A sum of squares for a Heisenberg magnet on a graph of nine sites and twelve bonds

Site i has spin sᵢ and spin vector Sᵢ (ħ = 1). Enclose the lowest eigenvalue E₀ of
  (a) H = 2S₁·S₂ + S₁·S₃ + S₂·S₄ + 2S₂·S₅ + 2S₃·S₄ + 2S₃·S₅ + 2S₅·S₆ + 2S₅·S₇ + S₆·S₈ + 2S₆·S₉ + 2S₇·S₈ + S₇·S₉, with all spins 1/2
  (b) H = S₁·S₂ + S₁·S₃ + S₂·S₄ + S₂·S₅ + S₃·S₄ + S₃·S₅ + 2S₅·S₆ + 2S₅·S₇ + S₆·S₈ + S₆·S₉ + S₇·S₈ + S₇·S₉, with all spins 1/2

Bounds are rounded outwards (lower ones down, upper ones up). Percentages come from the rounded numbers as printed.

(a) The aim is to write the energy as a constant plus squares A†A, whose means cannot be negative. Write [i j] for 4Sᵢ·Sⱼ. For spins ½, [i j]² = 3 − 2[i j] and [i j][j k] + [j k][i j] = 2[i k]. H is unchanged by the site permutations (1 8 4 9)(2 7 3 6) and (1 4)(2 3). Average the ground state over the group that these generate, and write ≃ between operators that then have equal means. Let K = 4H ≃ 8[1 2] + 4[1 3] + 8[2 5], and take
  A₁ = 6 + [2 5] + [3 5] + [5 6] + [5 7]
    A₁² = 48 + 10[2 5] + 10[3 5] + 10[5 6] + 10[5 7] + 2[2 3] + 2[2 6] + 2[2 7] + 2[3 6] + 2[3 7] + 2[6 7] ≃ 48 + 40[2 5] + 4[2 3] + 8[2 6]
  A₂ = 9 + 2[5 7] + 2[7 8] + [7 9]
    A₂² = 108 + 28[5 7] + 28[7 8] + 16[7 9] + 8[5 8] + 4[5 9] + 4[8 9] ≃ 108 + 28[2 5] + 28[1 2] + 16[1 3] + 12[1 5] + 4[1 4]
  A₃ = 2 − 2[5 7] − 5[5 8]
    A₃² = 91 − 16[5 7] − 70[5 8] + 20[7 8] ≃ 91 − 16[2 5] − 70[1 5] + 20[1 2]
Let W = A₁² + 6A₂² + A₃², and compare it with the energy term by term:
operator | coefficient in W | in 24K
[1 2] | 6·28 + 20 = 188 | 192
[1 3] | 6·16 = 96 | 96
[2 5] | 40 + 6·28 − 16 = 192 | 192
[2 3] | 4 | 0
[2 6] | 8 | 0
[1 5] | 6·12 − 70 = 2 | 0
[1 4] | 6·4 = 24 | 0
1 | 48 + 6·108 + 91 = 787 | 0
So 24K ≃ W − 787 + 4[1 2] − 4[2 3] − 8[2 6] − 2[1 5] − 24[1 4]. As ⟨W⟩ ≥ 0 and each bracket is −3 or 1, 4E₀ ≥ (−787 − 12 − 4 − 8 − 2 − 24)/24 = −279/8 = −34.875.

For an upper bound, take 3a + 3b − 2c − 2d, where a = (1,2)(3,4)(5,6)(7,8), b = (1,2)(3,4)(5,7)(6,9), c = (1,2)(3,4)(6,8)(7,9), d = (1,3)(2,5)(6,9)(7,8) are products of singlets (↑↓ − ↓↑)/√2, with the free spin up. Between two of them, Sᵢ·Sⱼ is −3/4 or 3/4 times the overlap if their bonds link i to j in an odd or even number of steps, and otherwise 0. So
  ⟨a|H|a⟩ = (3/4)(−2 − 2 − 2 − 2) = −6
  ⟨a|b⟩ = 1/4, ⟨a|H|b⟩ = (3/16)(−2 − 2 − 2 − 2 − 1 − 2 − 2 − 1) = −21/8
  ⟨a|c⟩ = −1/4, ⟨a|H|c⟩ = (−3/16)(−2 − 2 − 2 − 2 − 1 − 2 − 2 − 1) = 21/8
  ⟨a|d⟩ = −1/8, ⟨a|H|d⟩ = (−3/32)(−2 − 1 − 1 − 2 − 2 − 2 − 2 − 2 − 2) = 3/2
  ⟨b|H|b⟩ = (3/4)(−2 − 2 − 2 − 2) = −6
  ⟨b|c⟩ = −1/4, ⟨b|H|c⟩ = (−3/16)(−2 − 2 − 2 − 2 − 1 − 2 − 2 − 1) = 21/8
  ⟨b|d⟩ = −1/8, ⟨b|H|d⟩ = (−3/32)(−2 − 1 − 1 − 2 − 2 − 2 − 2 − 2 − 2) = 3/2
  ⟨c|H|c⟩ = (3/4)(−2 − 2 − 1 − 1) = −9/2
  ⟨c|d⟩ = 1/8, ⟨c|H|d⟩ = (3/32)(−2 − 1 − 1 − 2 − 2 − 2 − 1 − 2 − 2 − 1) = −3/2
  ⟨d|H|d⟩ = (3/4)(−1 − 2 − 2 − 2) = −21/4
and ⟨H⟩ = [9·(−6) + 18·(−21/8) − 12·(21/8) − 12·(3/2) + 9·(−6) − 12·(21/8) − 12·(3/2) + 4·(−9/2) + 8·(−3/2) + 4·(−21/4)]/[9 + 18·(1/4) − 12·(−1/4) − 12·(−1/8) + 9 − 12·(−1/4) − 12·(−1/8) + 4 + 8·(1/8) + 4] = −407/54 ≤ −7.5370.

Hence −8.7188 ≤ E₀ ≤ −7.5370, a gap of 16% of the trial energy's depth below the spectrum's mean (at 0). Numerically (uncertified) E₀ ≈ −8.1840, so the upper bound has 55% of the slack.

(b) H is unchanged by the site permutations (1 4), (2 3), (6 7) and (8 9). Average the ground state over the group that these generate, and write ≃ between operators that then have equal means. Let K = 4H ≃ 4[1 2] + 2[2 5] + 4[5 6] + 4[6 8], and take
  A₁ = 11 + [2 5] + [3 5] + 3[5 6] + 3[5 7]
    A₁² = 181 + 20[2 5] + 20[3 5] + 48[5 6] + 48[5 7] + 2[2 3] + 6[2 6] + 6[2 7] + 6[3 6] + 6[3 7] + 18[6 7] ≃ 181 + 40[2 5] + 96[5 6] + 2[2 3] + 24[2 6] + 18[6 7]
  A₂ = 8 + 2[1 2] + 2[2 4] + [2 5]
    A₂² = 91 + 24[1 2] + 24[2 4] + 14[2 5] + 8[1 4] + 4[1 5] + 4[4 5] ≃ 91 + 48[1 2] + 14[2 5] + 8[1 4] + 8[1 5]
  A₃ = 5 + [5 7] + [7 8] + [7 9]
    A₃² = 34 + 8[5 7] + 8[7 8] + 8[7 9] + 2[5 8] + 2[5 9] + 2[8 9] ≃ 34 + 8[5 6] + 16[6 8] + 4[5 8] + 2[8 9]
Let W = A₁² + 4A₂² + 12A₃²:
operator | in W | in 48K
[1 2] | 4·48 = 192 | 192
[2 5] | 40 + 4·14 = 96 | 96
[5 6] | 96 + 12·8 = 192 | 192
[6 8] | 12·16 = 192 | 192
[2 3] | 2 | 0
[2 6] | 24 | 0
[6 7] | 18 | 0
[1 4] | 4·8 = 32 | 0
[1 5] | 4·8 = 32 | 0
[5 8] | 12·4 = 48 | 0
[8 9] | 12·2 = 24 | 0
1 | 181 + 4·91 + 12·34 = 953 | 0
So 48K ≃ W − 953 − 2[2 3] − 24[2 6] − 18[6 7] − 32[1 4] − 32[1 5] − 48[5 8] − 24[8 9]. Thus 4E₀ ≥ (−953 − 2 − 24 − 18 − 32 − 32 − 48 − 24)/48 = −1133/48 ≥ −23.6042.

For an upper bound, take the state with
  S₁ + S₄ (spin 1) and S₂ + S₃ (spin 1) coupled to spin 0, with scalar product −2
  S₅ + S₈ + S₉ (spin 3/2) and S₆ + S₇ (spin 1) coupled to spin 1/2 up, with scalar product −5/2 and ⟨S₅ᶻ⟩ = ⟨S₈ᶻ⟩ = ⟨S₉ᶻ⟩ = 5/18, ⟨S₆ᶻ⟩ = ⟨S₇ᶻ⟩ = −1/6
In a group of sites at its largest spin p, Sᵢ acts as sᵢ/p times the group's spin, and an inner bond gives sᵢsⱼ. The moments follow from a rule: if spins p and q are coupled to total spin S with Sᶻ = S, the first has the mean z component [S(S+1) + p(p+1) − q(q+1)]/(2S + 2). A bond between separate factors of the state gives ⟨Sᵢᶻ⟩⟨Sⱼᶻ⟩. This gives ⟨H⟩ = −1/2 − 1/2 − 1/2 − 1/2 + 2·(−5/12) + 2·(−5/12) − 5/12 − 5/12 − 5/12 − 5/12 = −16/3 ≤ −5.3333.

Hence −5.9011 ≤ E₀ ≤ −5.3333, a gap of 11% of the trial energy's depth below the spectrum's mean (at 0). Numerically E₀ ≈ −5.6121, so the lower bound has 51% of the slack.